Casimir bounds for spins 1/2 and 1 on a dodecagonal bipyramid

Sites 1…12 have spin s = 1/2; sites 13, 14 have spin s = 1. H = Σ J Sᵢ·Sⱼ over 36 bonds:
J = 1 on the path 1–2–…–13, 1–12, 1–13, 1–14, 2–13, 2–14, 3–13, 3–14, 4–13, 4–14, 5–13, 5–14, 6–13, 6–14, 7–13, 7–14, 8–13, 8–14, 9–13, 9–14, 10–13, 10–14, 11–13, 11–14, 12–14
Bound E₀, the lowest of its 36,864 energies, by splitting H into solvable pieces.

Bounds are rounded outwards (lower ones down, upper ones up). Gaps, the slack and its shares come from the printed numbers.

If H is a sum of pieces, E₀ is at least the sum of their lowest eigenvalues. S(A) sums the spins on the sites A, so S(A)² = Σ s(s+1) + 2Σ Sᵢ·Sⱼ. Two such spins of sizes a and b, coupled to c (written a ⊗ b → c), have S(A)·S(B) = [c(c+1) − a(a+1) − b(b+1)]/2. Images are under the 48 symmetries generated by (2 12)(3 11)(4 10)(5 9)(6 8), (13 14) and (1 2 3 4 5 6 7 8 9 10 11 12).

Minimizing each bond, E₀ ≥ −12×(1/2)×(1/2 + 1) − 24×(1/2)×(1 + 1) = −33. That would need S₁₃·S(1…12) = −12×1 = −12, below its minimum −7.

A star is a site with some of its neighbours. A linear program shares the couplings among stars:
  0.5 S₁₃·S(1…12) ≥ −0.5×1×(6 + 1) = −3.5; likewise S₁₄·S(1…12)
  0.5 S₁·S(2,12,13,14) ≥ −0.5×(1/2)×(3 + 1) = −1 [12 images]
Pairs in several pieces get their full J: 2×0.5 = 1 on 1–2, 1–13 (and pairs equivalent by symmetry). So E₀ ≥ −2×3.5 − 12×1 = −19. Triangles such as S(1,2,13)² gain nothing. Bicliques such as S(13,14)·S(1…12) gain nothing.

S(A)², S(B)² and S(A)·S(B) commute, so mixed pieces are solvable too, bonded or not:
  (20/31) S₁₃·S(1…12) + (2/31) S(1…12)² is least at 1 ⊗ 5 → 4: (20/31)×(−6) + (2/31)×30 = −60/31 [2 images]
  −(1/62) S₁·S(5,6,7,8,13) + (1/248) S(5,6,7,8,13)² is least at 1/2 ⊗ 1 → 3/2: −(1/62)×(1/2) + (1/248)×2 = 0 [48 images]
  −(3/31) S(1,2,3)·S(4,5,6) + (1/31) S(1,2,3)² + (1/31) S(4,5,6)² is least at 3/2 ⊗ 3/2 → 3: −(3/31)×(9/4) + (1/31)×(15/4) + (1/31)×(15/4) = 3/124 [12 images]
  (5/31) S(1,2)·S(13,14) + (15/62) S(1,2)² is least at 1 ⊗ 2 → 1: (5/31)×(−3) + (15/62)×2 = 0 [12 images]
  −(8/31) S₁·S₃ ≥ −(8/31)×(1/2)×(1/2) = −2/31 [12 images]
  −(1/31) S₁·S₆ ≥ −(1/31)×(1/2)×(1/2) = −1/124 [12 images]
  −(4/31) S₁·S₇ ≥ −(4/31)×(1/2)×(1/2) = −1/31; likewise S₂·S₈, S₃·S₉, S₄·S₁₀, S₅·S₁₁ and S₆·S₁₂
Pairs in several pieces get their full J: 15/31 + 2×4/31 + 4×2/31 + 12×1/124 − 3/31 = 1 on 1–2; 2×4/31 + 2×2/31 + 8×1/124 − 2×3/31 − 8/31 = 0 on 1–3; 2×4/31 + 4×1/124 − 3×3/31 = 0 on 1–4; 2×4/31 − 4×1/62 − 2×3/31 = 0 on 1–5; 2×4/31 − 8×1/62 − 1/31 − 3/31 = 0 on 1–6; 2×4/31 − 8×1/62 − 4/31 = 0 on 1–7; 20/31 + 2×5/31 + 8×1/124 − 2×1/62 = 1 on 1–13 (and pairs equivalent by symmetry). Subtract the squares' s(s+1) terms, (6/31)×2 + (324/31)×(3/4) = 255/31. So E₀ ≥ −2×60/31 + 12×3/124 − 12×2/31 − 12×1/124 − 6×1/31 − 255/31 = −399/31.

Any state's mean energy bounds E₀ from above. A collinear state with 13, 14 down frustrates 1–2, 1–12, 2–3, 3–4, 4–5, 5–6, 6–7, 7–8, 8–9, 9–10, 10–11, 11–12 and gives −24×0.5 + 12×0.25 = −9. In a coupled state Sᵢ acts as gᵢS(A) (projection theorem), with g = 1 at first. Joining A to B adds the energy K times the product S(A)·S(B), where K = Σ J gᵢgⱼ over the bonds between them:
  Align S(1…12) to 6: g = 1/12, inner bonds 12×1×0.25 = 3.
  Align S(13,14) to 2: g = 1/2.
  S(1…12) with S(13,14), 6 ⊗ 2 → 4: product (20 − 42 − 6)/2 = −14, K = 24×1×(1/12)×(1/2) = 1, energy −14.
So E₀ ≤ 3 − 14 = −11, with S = 4.

method | certified E₀ | relative gap to −11.000
36 bonds | ≥ −33.000 | 200%
+ 8298 stars | ≥ −19.000 | 73%
+ 24 triangles | ≥ −19.000 | 73%
+ 4119 bicliques | ≥ −19.000 | 73%
104 pieces as above | ≥ −12.871 | 17%
SDP, ⟨O†O⟩ ≥ 0 for O linear in the spins (8 moments, <0.1 s) | ≥ −21.001 | 91%
SDP, O quadratic (142 moments, 0.3 s) | ≥ −11.405 | 3.7%
collinear | ≤ −9.000 | 18%
coupled | ≤ −11.000 | 0
matrix-product state (5 multiplets kept, S = 4, 1 s) | ≤ −10.99999 | <0.001%

Uncertified ⟨Sᵢ·Sⱼ⟩, averaged over images, in the matrix-product state (coupled state in brackets): 0.250 (0.250) on 1–2, −0.583 (−0.583) on 1–13. The last split's slack, −11 + 12.871 = 1.871, divides among its pieces by how far their means in that state (from unrounded correlations) exceed their minima:
piece | mean | minimum | share with images
(5/31) S(1,2)·S(13,14) + (15/62) S(1,2)² | 0.1075 | 0 | 69%
−(1/62) S₁·S(5,6,7,8,13) + (1/248) S(5,6,7,8,13)² | 0.0067 | 0 | 17%
(20/31) S₁₃·S(1…12) + (2/31) S(1…12)² | −1.806 | −60/31 | 14%
−(3/31) S(1,2,3)·S(4,5,6) + (1/31) S(1,2,3)² + (1/31) S(4,5,6)² | 3/124 | 3/124 | 0%
−(8/31) S₁·S₃ | −2/31 | −2/31 | 0%
−(1/31) S₁·S₆ | −1/124 | −1/124 | 0%
−(4/31) S₁·S₇ | −1/31 | −1/31 | 0%